Bazley's bounds for a two-electron quantum dot

Two electrons in ℝ² have H = ½(p₁² + p₂² + r₁² + r₂²) + V in oscillator units, with V = 10/r at distance r. In effective atomic units that is ω = 1/100. E is the lowest level with relative angular momentum 3 (a triplet) and an unexcited centre of mass.

Bounds are rounded outwards (lower ones down, upper ones up). Gaps and other percentages come from the printed numbers.

Write the state as f(r) times the free r³ exp(−r²/4). On f, H = 5 + K + V, and means ⟨…⟩ have the weight r⁷ exp(−r²/2). Here Krᵏ = k rᵏ − k(k + 6) rᵏ⁻², so Kr² = −16 + 2r² and Kr⁴ = −40r² + 4r⁴. ⟨Krᵏ⟩ = 0 and ⟨r⟩ = μ = (35/16)√(π/2) ≈ 2.741625 give ⟨r⁻¹⟩ = (1/7)μ, ⟨r²⟩ = 8, ⟨r³⟩ = 9μ, ⟨r⁴⟩ = 80, ⟨r⁵⟩ = 99μ, ⟨r⁶⟩ = 960, ⟨r⁷⟩ = 1287μ, ⟨r⁸⟩ = 13440 and ⟨r⁹⟩ = 19305μ.

K has eigenfunctions f₀ = 1, f₁ = 1 − (1/8)r² and f₂ = 1 − (1/4)r² + (1/80)r⁴, at 0, 2 and 4, and ⟨f₁²⟩ = ⟨1 − (1/4)r² + (1/64)r⁴⟩ = 1 − 2 + 5/4 = 1/4 and ⟨f₂²⟩ = ⟨1 − (1/2)r² + (7/80)r⁴ − (1/160)r⁶ + (1/6400)r⁸⟩ = 1 − 4 + 7 − 6 + 21/10 = 1/10. If P projects on the first n, Schwarz's inequality gives Bazley's V ≥ P(PV⁻¹P)⁻¹P. K plus this smaller operator is an n × n matrix with all other levels untouched, so its levels are lower bounds. V⁻¹ = r/10 needs
⟨f₀|r|f₀⟩ = ⟨r⟩ = μ
⟨f₀|r|f₁⟩ = ⟨r − (1/8)r³⟩ = μ − (9/8)μ = −(1/8)μ
⟨f₁|r|f₁⟩ = ⟨r − (1/4)r³ + (1/64)r⁵⟩ = μ − (9/4)μ + (99/64)μ = (19/64)μ
⟨f₀|r|f₂⟩ = ⟨r − (1/4)r³ + (1/80)r⁵⟩ = μ − (9/4)μ + (99/80)μ = −(1/80)μ
⟨f₁|r|f₂⟩ = ⟨r − (3/8)r³ + (7/160)r⁵ − (1/640)r⁷⟩ = μ − (27/8)μ + (693/160)μ − (1287/640)μ = −(7/128)μ
⟨f₂|r|f₂⟩ = ⟨r − (1/2)r³ + (7/80)r⁵ − (1/160)r⁷ + (1/6400)r⁹⟩ = μ − (9/2)μ + (693/80)μ − (1287/160)μ + (3861/1280)μ = (173/1280)μ.
Normalized, V⁻¹ ≈ [[0.2742, −0.06854, −0.01084], [−0.06854, 0.3256, −0.09483], [−0.01084, −0.09483, 0.3705]], which is inverted before rounding.
n = 1 gives the level 10/(μ) ≈ 3.647, but f₁ stays at 2, so only E − 5 ≥ 2.
For n = 2, inverting and adding K gives [[3.8501, 0.8105], [0.8105, 5.2422]], with lowest eigenvalue 4.54615 − √(0.69605² + 0.8105²) ≈ 3.478 < 4, so E − 5 ≥ 3.477.
For n = 3, inverting and adding K gives [[3.892, 0.921, 0.350], [0.921, 5.537, 0.932], [0.350, 0.932, 6.947]], with lowest eigenvalue 3.478 < 6, so E − 5 ≥ 3.478.

From above, ⟨1/r − (1/8)r⟩ = (1/7)μ − (1/8)μ = (1/56)μ and ⟨1/r − (1/4)r + (1/64)r³⟩ = (1/7)μ − (1/4)μ + (9/64)μ = (15/448)μ give the Ritz matrix [[3.9166, 0.9792], [0.9792, 5.6718]], with lowest eigenvalue 4.7942 − √(0.8776² + 0.9792²) ≈ 3.479. Here are the bounds on E − 5, with gaps relative to V's shift of this level, about 3.48.
n | lower | upper | gap
1 | 2.000 | 3.917 | 55%
2 | 3.4777 | 3.4794 | 0.049%
4 | 3.478014 | 3.478060 | 0.0013%
8 | 3.4780310 | 3.4780400 | 0.00026%
16 | 3.4780362 | 3.4780374 | 3.4×10⁻⁵%
32 | 3.47803702 | 3.47803713 | 3.2×10⁻⁶%
The last step divides the gap by (3.4×10⁻⁵)/(3.2×10⁻⁶) ≈ 11 ≈ 2^3.5, and 81% of the rest is the lower bound's, measured from the middle of the final enclosure. Even functions miss the cusp f′(0)/f(0) = 10/7. Inner projections and Rayleigh–Ritz on 6 powers of r, odd ones included (20 ms), give 3.47803710941 ≤ E − 5 ≤ 3.47803710943. Altogether 8.47803710941 ≤ E ≤ 8.47803710943.